Low levels of a sum of inverse powers, bounded by tangent power laws

In the continuum in three dimensions, H = −∇² + V(r) (ħ = 1, mass ½), with V(r) = −1/√r − 0.5/r. A level (n,ℓ) has n radial nodes and angular momentum ℓ. Bound (0,0), (0,1), (1,0), (0,2), (0,3), (2,0), (0,4), (2,1) and (1,3), with errors relative to each level's binding energy.

Bounds are rounded outwards (lower ones down, upper ones up). Errors and gaps come from the printed numbers.

Here V′ = 0.5/r² + 0.5/r^(3/2) is positive, and V″ = −1/r³ − 0.75/r^(5/2). If V is a convex function of h(r), each tangent c + a h lies below V and bounds every level from below, by min–max. Concavity gives upper bounds. Any contact radius t is valid. The tables round the best t, and give the tangent's a and c, the level in the potential a h, and the bound that results. Errors are measured from the middle of the node count's intervals, in the last table.

For h = −1/r, rV″ + 2V′ = 0.25/r^(3/2) is positive, so V is convex in h. Then a = 0.5 + 0.5√t and c = −0.5/√t. The Coulomb levels give E ≥ c − 0.25a²/N², with N = n + ℓ + 1. This is best where t³V′ = 0.5(t + t^(3/2)) equals 2N².
level | N | t | a | c | level of a h | lower | error
(0,0) | 1 | 1.73 | 1.1576 | −0.3801 | −0.3350 | −0.716 | 6.6%
(0,1) | 2 | 5 | 1.618 | −0.2236 | −0.1636 | −0.388 | 3.6%
(1,0) | 2 | 5 | 1.618 | −0.2236 | −0.1636 | −0.388 | 11%
(0,2) | 3 | 9 | 2.0000 | −0.16667 | −0.11111 | −0.2778 | 2.3%
(0,3) | 4 | 13.6 | 2.3439 | −0.13558 | −0.08584 | −0.2215 | 1.8%
(2,0) | 3 | 9 | 2.000 | −0.1667 | −0.1111 | −0.278 | 13%
(0,4) | 5 | 18.8 | 2.668 | −0.11532 | −0.07118 | −0.1865 | 1.4%
(2,1) | 4 | 13.6 | 2.344 | −0.1356 | −0.0858 | −0.222 | 10%
(1,3) | 5 | 18.8 | 2.668 | −0.11532 | −0.07118 | −0.1865 | 4.5%

For h = r², rV″ − V′ = −1.5/r² − 1.25/r^(3/2) is negative, so V is concave in h. Then a = 0.25/t³ + 0.25/t^(5/2) and c = −0.75/t − 1.25/√t. The oscillator gives E ≤ c + M√a, with M = 4n + 2ℓ + 3. This is best where t³V′ = 0.5(t + t^(3/2)) equals 0.5M².
level | M | t | a | c | level of a h | upper | error
(0,0) | 3 | 3.2 | 0.02128 | −0.9331 | 0.4376 | −0.495 | 26%
(0,1) | 5 | 6.9 | 0.002760 | −0.5846 | 0.2627 | −0.321 | 14%
(1,0) | 7 | 11.3 | 0.0007557 | −0.4382 | 0.1924 | −0.245 | 30%
(0,2) | 7 | 11.3 | 0.0007557 | −0.4382 | 0.1924 | −0.245 | 9.7%
(0,3) | 9 | 16.1 | 0.0003003 | −0.3581 | 0.1560 | −0.202 | 7.2%
(2,0) | 11 | 21 | 0.0001507 | −0.3085 | 0.1350 | −0.173 | 30%
(0,4) | 11 | 21 | 0.0001507 | −0.3085 | 0.1350 | −0.173 | 5.9%
(2,1) | 13 | 27 | 0.00007870 | −0.2683 | 0.1153 | −0.153 | 24%
(1,3) | 13 | 27 | 0.00007870 | −0.2683 | 0.1153 | −0.153 | 14%

For h = −1/√r, rV″ + 3V′/2 = −0.25/r² is negative, so V is concave in h. Then a = 1/√t + 1 and c = 0.5/t. By scaling, E ≤ c + ε a^(4/3), where ε is a node-count bound for −∇² − 1/√r.
level | ε | t | a | c | level of a h | upper | error
(0,0) | −0.43804 | 2.1 | 1.690 | 0.2381 | −0.8818 | −0.643 | 4.3%
(0,1) | −0.28661 | 5.4 | 1.430331 | 0.092593 | −0.461892 | −0.3692 | 1.4%
(1,0) | −0.2632 | 6.5 | 1.3922 | 0.0769 | −0.4092 | −0.332 | 4.6%
(0,2) | −0.2215 | 9.5 | 1.32444 | 0.05263 | −0.32217 | −0.2695 | 0.71%
(0,3) | −0.184 | 14.2 | 1.2653724 | 0.0352113 | −0.2518309 | −0.21661 | 0.44%
(2,0) | −0.19755 | 12.2 | 1.2863 | 0.0410 | −0.2764 | −0.235 | 4.3%
(0,4) | −0.15917 | 19.4 | 1.227038 | 0.0257732 | −0.2090926 | −0.18331 | 0.30%
(2,1) | −0.16941 | 17 | 1.24254 | 0.02941 | −0.22630 | −0.1968 | 2.4%
(1,3) | −0.15423 | 21 | 1.2182 | 0.02381 | −0.20066 | −0.1768 | 0.96%

A validated node count gives the true levels. They are shown with the gap between the best bounds above, the uncertified mean radius, and the local power 1 + rV″/V′ there:
level | E between | envelope gap | ⟨r⟩ | power
(0,0) | −0.6720 and −0.6719 | 11% | 2.57 | −0.69
(0,1) | −0.37440 and −0.37439 | 5.0% | 6.14 | −0.64
(1,0) | −0.3482 and −0.3481 | 16% | 8.00 | −0.63
(0,2) | −0.27144 and −0.27143 | 3.1% | 10.4 | −0.62
(0,3) | −0.217563 and −0.217562 | 2.2% | 15.2 | −0.60
(2,0) | −0.2455 and −0.2454 | 18% | 15.0 | −0.60
(0,4) | −0.183866 and −0.183865 | 1.7% | 20.5 | −0.59
(2,1) | −0.20169 and −0.20168 | 12% | 20.8 | −0.59
(1,3) | −0.17851 and −0.17850 | 5.4% | 23.8 | −0.59

Of the eight steps between these levels in order of energy, the envelopes prove (0,0) < (0,1), (1,0) < (0,2), (2,0) < (0,3) and (2,1) < (0,4). Convexity in −1/r itself (Baumgartner–Grosse–Martin) puts (1,0) above (0,1) and (1,3) above (0,4), in fact by 0.026 and 0.0054. Concavity in r² puts (1,0) below (0,2) and (2,1) below (1,3), in fact by 0.077 and 0.023.